Making a bootstrap see the offset charge of a Cooper-pair box with Josephson energy −6 cos φ + 0.5 cos 4φ

An island has H = 4(n − g)² + V in units of e²/2C, with V = −6 cos φ + 0.5 cos 4φ and offset charge g = 0.5. The phase has period 2π, and n = −i d/dφ counts Cooper pairs, with no cut-off. Bound the ground energy E₀.

Bounds, including those on ε and the shift, are rounded outwards (lower ones down, upper ones up). Gaps and percentages come from the printed numbers.

The charging energy is 4n² − 4n + 1. With u = exp(iφ), n − g has the same commutators as n, so squares alone can't prove more than the ground energy at g = 0. But charges are integers, which makes P = n(n − 1) nonnegative.

The bound that ignores the offset is min ε, where ε is the local energy of any exp F at g = 0. Take
  F = 0.71 cos φ − 0.01 cos 4φ
  ∂F = −0.71 sin φ + 0.04 sin 4φ
  ε = −1.0114 − 3.16 cos φ + 1.0082 cos 2φ + 0.1136 cos 3φ − 0.14 cos 4φ − 0.1136 cos 5φ + 0.0032 cos 8φ
A sum of squares proves ε ≥ −3.31, so E₀ ≥ −3.31. With more harmonics,
  F = 1.12 cos φ − 0.12 cos 2φ + 0.02 cos 3φ − 0.01 cos 4φ
  ε = −2.6344 − 0.3776 cos φ + 0.2816 cos 2φ − 0.176 cos 3φ + 0.244 cos 4φ − 0.2368 cos 5φ + 0.0456 cos 6φ − 0.0096 cos 7φ + 0.0032 cos 8φ
Now ε ≥ −3.01, so E₀ ≥ −3.01. On the charge states −1, 0, 1, 2,
  H = [9, −3, 0, 0; −3, 1, −3, 0; 0, −3, 1, −3; 0, 0, −3, 9],
and the vector (0.25, 1, 1, 0.25) gives E₀ ≤ −2.764.

Level L imposes ⟨O†O⟩ ≥ 0 on products of up to L of V's exponentials, or up to L − 1 and one charge, and ⟨O†PO⟩ ≥ 0 on products of up to L − 1. The duals are checked exactly. The gap is the distance to the best upper bound, relative to the shift E₀(g) − E₀(0) ≈ 0.0492.

L | free moments | lower bound without P | with P | gap | seconds
1 | 10 | −3.370 | −3.370 | 12 | 0.02
2 | 32 | −2.834 | −2.803 | 0.40 | 0.04
3 | 56 | −2.8324733 | −2.7832907 | 5.8×10⁻⁵ | 0.2
4 | 80 | −2.832472838 | −2.783287836 | 4.1×10⁻⁸ | 0.7

A trial state with |n| ≤ 30 gives E₀ ≤ −2.783287834. At g = 0, the last bound without P and a similar trial state put E₀(0) in [−2.832472838, −2.832472836], so the shift lies in [0.049185000, 0.049185004]. At level 2 the heaviest term with P is about 1.3 O†PO, with O ≈ 1 − 0.2u − 0.2u⁻¹, rounded to tenths and without any smaller terms.

kept at level 3 (selected cases) | lower bound | part of the full gain
no P | −2.83248 | 0%
only ⟨P⟩ ≥ 0 | −2.83248 | 0%
⟨O†PO⟩ with up to one exponential | −2.80125 | 63.5%
everything | −2.78330 | 100%

The last optimum without P has ⟨n⟩ = g and ⟨n(n − 1)⟩ = 0.087, so ⟨P⟩ ≥ 0 by itself doesn't exclude it.

As the offset varies:

g | E₀, from level 3 and a trial state
0.1 | [−2.827914, −2.827894]
0.2 | [−2.815811, −2.815793]
0.3 | [−2.800614, −2.800599]
0.4 | [−2.7881127, −2.7881075]